A particle in a dodecomino with one partition

· A B C ·
D E F G ·
H I J K L

A to L are unit squares. A wall of zero thickness stands between A and E. Bound the lowest eigenvalue λ of the continuum −∇² in the lettered region, with ψ = 0 on its walls. Which shared edges matter most to the lower bound?

Bounds are rounded outwards (lower ones down, upper ones up). Gaps and losses come from the printed bounds.

Enlarging the region lowers λ, so the enclosing 5×3 box gives λ ≥ π²(1/25 + 1/9) ≥ 1.491. Rounding it into a disc of the same area 12 also lowers it (Faber–Krahn), so λ ≥ 2.4048²π/12 ≥ 1.514. Along a wall-to-wall chord of length ℓ, the kinetic energy is at least π²/ℓ² per unit probability. Summed over the axis-parallel chords through a point, 1/ℓ² is 1/25 + 1/9 = 34/225 in J and K; 1/16 + 1/9 = 25/144 in F and G; 1/9 + 1/9 = 2/9 in B and C; 1/25 + 1/4 = 29/100 in H and I; 1/16 + 1/4 = 5/16 in D and E; 1/25 + 1 = 26/25 in L; and no less in A. So λ ≥ 34π²/225 ≥ 1.491.

The inscribed 4×2 rectangle DEFGHIJK gives λ ≤ 5π²/16 ≤ 3.085. A better trial state mixes the normalized ground states of two rectangles, each extended by zero: u₁ on DEFGHIJK (4×2, level 3.085) and u₂ on BCFGJK (2×3, level 3.565). Where they overlap, (∫uᵢuⱼ, ∫∇uᵢ·∇uⱼ) is (0.486, 0.834) for u₁u₂. These are rounded to the safe side, and ψ = 5u₁ + 3u₂ has ∫ψ² ≥ 48.58 and ∫|∇ψ|² ≤ 134.23, so λ ≤ 2.764.

Hersch's method gives each shared edge its own number p, and adds p∫ψ² over that edge to the energy on one side and −p∫ψ² on the other, which changes nothing in total. Each square then separates into intervals with these Robin coefficients at their ends (∞ at walls), and λ is at least the lowest square's level. The table gives each interval's two coefficients and its ground state, with rounded constants and coordinates measured within the square, and adds up the exact levels, each rounded down.

square | x ends: ground state | y ends: ground state | level ≥
A | (∞, −2.7): sinh(2.67x) | (∞, ∞): sin(πy) | −7.153 + 9.869 = 2.716
B | (2.7, 0.5): sin(1.42x + 0.49) | (−0.9, ∞): sin(0.542(1−y)) | 2.026 + 0.294 = 2.320
C | (−0.5, ∞): sin(1.17(1−x)) | (−0.6, ∞): sin(1.05(1−y)) | 1.358 + 1.108 = 2.466
D | (∞, −1): x | (−0.1, ∞): sin(1.50(1−y)) | 2.263
E | (1, −0.8): sinh(0.751x + 0.97) | (0.2, ∞): sin(1.69(1−y)) | −0.564 + 2.851 = 2.287
F | (0.8, 0.5): cos(1.08x − 0.64) | (0.4, 0.9): cos(1.06y − 0.36) | 1.155 + 1.129 = 2.284
G | (−0.5, ∞): sin(1.17(1−x)) | (0.4, 0.6): cos(0.956y − 0.40) | 1.358 + 0.914 = 2.272
H | (∞, −1.1): sinh(0.553x) | (∞, 0.1): sin(1.63y) | −0.307 + 2.663 = 2.356
I | (1.1, −0.3): sin(0.608x + 0.50) | (∞, −0.2): sin(1.43y) | 0.369 + 2.050 = 2.419
J | (0.3, 0.4): cos(0.812x − 0.35) | (∞, −0.4): sin(1.26y) | 0.659 + 1.598 = 2.257
K | (−0.4, 2.7): sin(0.822(1−x) + 0.30) | (∞, −0.4): sin(1.26y) | 0.676 + 1.598 = 2.274
L | (−2.7, ∞): sinh(2.67(1−x)) | (∞, ∞): sin(πy) | −7.153 + 9.869 = 2.716

Hence λ ≥ 2.257, set by J. Subdividing tightens this. Each row below uses the optimal p on its grid for the lower bound, and Rayleigh–Ritz with piecewise biquadratic functions for the upper one. Graded parts grow as 1:3:5:… from both ends.

parts per side | numbers p | functions | lower | upper | gap/upper | time
1 | 15 | 31 | 2.306 | 2.510 | 8.1% | 6 ms
2 equal | 78 | 157 | 2.358 | 2.476 | 4.8% | 10 ms
4 equal | 348 | 697 | 2.399 | 2.463 | 2.6% | 30 ms
8 equal | 1464 | 2929 | 2.423 | 2.456 | 1.3% | 0.1 s
8 graded | 1464 | 2929 | 2.436 | 2.452 | 0.65% | 0.1 s
16 graded | 6000 | 12001 | 2.4454 | 2.4500 | 0.19% | 0.5 s

The certificate's 2.257 closes 79% of the gap between Faber–Krahn's 1.514 and the upper bound 2.4500.

The undivided squares give 2.306 with optimal p. Here one edge at a time is held at p = 0, a plain Neumann cut, and the others are re-optimized.

edge | size of its best p | λ ≥ | loss
B–F | 0.91 | 2.052 | 0.254
E–F | 0.85 | 2.063 | 0.243
A–B | 2.77 | 2.140 | 0.166
F–G | 0.47 | 2.197 | 0.109
F–J | 0.41 | 2.221 | 0.085
K–L | 2.77 | 2.223 | 0.083
H–I | 1.09 | 2.251 | 0.055
C–G | 0.66 | 2.258 | 0.048
D–E | 1.02 | 2.261 | 0.045
J–K | 0.50 | 2.272 | 0.034
B–C | 0.50 | 2.280 | 0.026
E–I | 0.26 | 2.286 | 0.020
G–K | 0.31 | 2.288 | 0.018
I–J | 0.28 | 2.291 | 0.015

No other edge costs more than the last row. The largest p, 2.77 at A–B (tied with one other), isn't the most needed: its two squares hold 6.1% of the best trial state, and those of B–F hold 38%.